Is there a complete gap above band 3 of a hexagonal lattice with plane group p31m?

An atom in the infinite continuum has H = −∇² + V with

V = −[cos(2x − y) + cos(x − 2y) + cos(x + y)] + 0.5 [sin(3x − 2y) + sin(3x − y) − sin(2x − 3y) − sin(2x + y) − sin(x − 3y) − sin(x + 2y)].

The coordinates are the phases bᵢ·r of the cell's reciprocal basis, so ∇² = ∂x² + ∂x∂y + ∂y², with energies in units of ħ²b₁²/2m. Reciprocal vectors G = (h, j) have integer entries, and |G|² = h² + hj + j². Bound Δ = min E₄(k) − max E₃(k), over the whole Brillouin zone of the primitive cell.

Bounds are rounded outwards (lower ones down, upper ones up), and squared distances are rounded up. Percentages and bounds on Δ come from the printed numbers, unless marked “before rounding” or “by slope”.

Term by term V ≥ −(1×3 + 0.5×6) = −6, and subdividing the cell proves V ≥ v = −3.01. Treated as separate oscillators (uncertified), the wells give Δ ≈ 3.0.

well at (in units of π) | per primitive cell | V | curvatures κ | quanta √(2κ) | lowest level
(0, 0) | 3 | −3.00 | 4.50, 4.50 | 3.00, 3.00 | 0

Symmetry and time reversal leave 1/12 of the zone, a triangle with corners Γ = (0, 0), M = (1/2, 0) and K = (1/3, 1/3), where |k|² ≤ 1/3. Plane waves up to a cutoff give upper bounds. On the rest H(k) ≥ d(G) = (|G| − |k|max)² − 3.01. If every d exceeds 1.2, subtracting Σ V|G⟩⟨G|V/(d − 1.2) over them (Schur) gives a lower matrix, whose levels below 1.2 are lower bounds at every k. Where a coarse search puts the edges, the two matrices give:

G² up to | waves | least d | E₃ at Γ | E₄ at M
3 | 13 | (√4 − 0.577)² − 3.01 ≈ −1.0 | ≤ 0.01, no lower bound | ≤ 1.21, no lower bound
4 | 19 | (√7 − 0.577)² − 3.01 ≈ 1.3 | [−12.48, −0.23] | [−12.04, 1.10]
13 | 55 | (√16 − 0.577)² − 3.01 ≈ 8.7 | [−0.3654, −0.3622] | [0.9011, 0.9072]
27 | 97 | (√28 − 0.577)² − 3.01 ≈ 19.2 | [−0.36384, −0.36372] | [0.90342, 0.90387]
49 | 187 | (√52 − 0.577)² − 3.01 ≈ 41.0 | [−0.36380, −0.36379] | [0.90353, 0.90354]

With 187 waves, the symmetry points and corners show that Δ ≤ 0.91 + 0.37 = 1.28:

k | levels for V = 0 | lower bands, roughly | E₃ | E₄
Γ | 0, 1 (×6) | −0.7, −0.4 | [−0.37, −0.36] | [1.06, 1.07]
M | 1/4 (×2), 3/4 (×2) | −0.6, −0.5 | [−0.42, −0.41] | [0.90, 0.91]
K | 1/3 (×3), 4/3 (×3) | −0.5, −0.5 | [−0.48, −0.47] | [1.07, 1.08]

In between, use that H(k) − |k|² is affine in k. Cut the domain into six cells and freeze the three lowest states of each centre. Their top Ritz value is at least E₃ and convex in k, so the corners prove E₃ ≤ −0.35:

corners | top Ritz value there
Γ, (1/8, 0), (1/24, 1/24) | −0.35, −0.36, −0.36
(1/24, 1/24), (1/8, 0), (1/12, 1/12) | −0.36, −0.36, −0.37
(1/12, 1/12), (1/4, 0), (1/6, 1/6) | −0.36, −0.38, −0.39
(1/8, 0), (1/4, 0), (1/12, 1/12) | −0.36, −0.38, −0.36
(1/6, 1/6), M, K | −0.37, −0.37, −0.44
(1/4, 0), M, (1/6, 1/6) | −0.38, −0.38, −0.38

For E₄, cut the domain afresh, and in each cell add to the lower matrix a large multiple of the projector on the centre's three lowest states. That has rank three, so the least eigenvalue μ is still at most E₄. For any point c, μ − |k − c|² is concave in k, so its least value at the corners bounds the whole cell. With rounded entries this gives E₄ ≥ 0.88:

corners | μ there | c | squared distance to c | least difference
Γ, (1/4, 0), (1/6, 1/6) | 1.02, 0.95, 0.97 | (1/4, 0) | 0.07, 0, 0.03 | 0.94
(1/6, 1/6), (1/3, 1/12), K | 0.97, 0.91, 1.05 | (1/3, 1/12) | 0.03, 0, 0.07 | 0.91
(1/4, 0), M, (1/6, 1/6) | 0.95, 0.89, 0.97 | (0.49, 0) | 0.06, 0.01, 0.08 | 0.88
(1/3, 1/12), (5/12, 1/24), (5/12, 1/6) | 0.92, 0.90, 0.94 | (5/12, 1/24) | 0.01, 0, 0.02 | 0.90
(1/3, 1/12), (5/12, 1/6), K | 0.91, 0.95, 1.05 | (1/3, 1/12) | 0, 0.03, 0.07 | 0.91
(5/12, 1/24), M, (5/12, 1/6) | 0.90, 0.89, 0.94 | M | 0.01, 0, 0.03 | 0.89

Conversely, E₃ ≥ −0.363795 at Γ and E₄ ≤ 0.903536 at M, so Δ ≤ 1.267331. The slack is the distance to that, as a share of its size. Now bisect the worst cell repeatedly, each half keeping its parent's bound if that is better. Here the corner values and distances aren't rounded. For comparison, the last column uses only that √(E + 3.01) has slope at most 1 in k, with at least as many cells.

cells | max E₃ ≤ | min E₄ ≥ | Δ ≥ | slack | time | Δ ≥, by slope
1 + 1 | −0.19 | 0.84 | 1.03 | 19% | 68 ms | −1.14
6 + 6 | −0.357 | 0.896 | 1.253 | 1.1% | 0.5 s | 0.19
24 + 24 | −0.363794 | 0.903524 | 1.267318 | 0.0010% | 2.0 s | 0.79

So 1.267318 ≤ Δ ≤ 1.267331, and the gap is complete. Before rounding, the cutoff's uncertainty in the two levels behind the upper bound makes up 3.2% of this interval. Discarding the cells whose bounds rule them out puts the maximum within 0.0023 of Γ and the minimum within 0.016 of M, up to symmetry, so the gap is indirect. The oscillator estimate is about 2.4 times the gap.

The same proof at other depths gives:

V scaled by | max E₃ | min E₄ | Δ
0.25 | [0.72, 0.73] | [0.85, 0.86] | [0.12, 0.14]
0.5 | [0.39, 0.40] | [0.91, 0.92] | [0.51, 0.53]
0.75 | [0.03, 0.04] | [0.93, 0.94] | [0.89, 0.91]
1 | [−0.363795, −0.363794] | [0.903524, 0.903536] | [1.267318, 1.267331]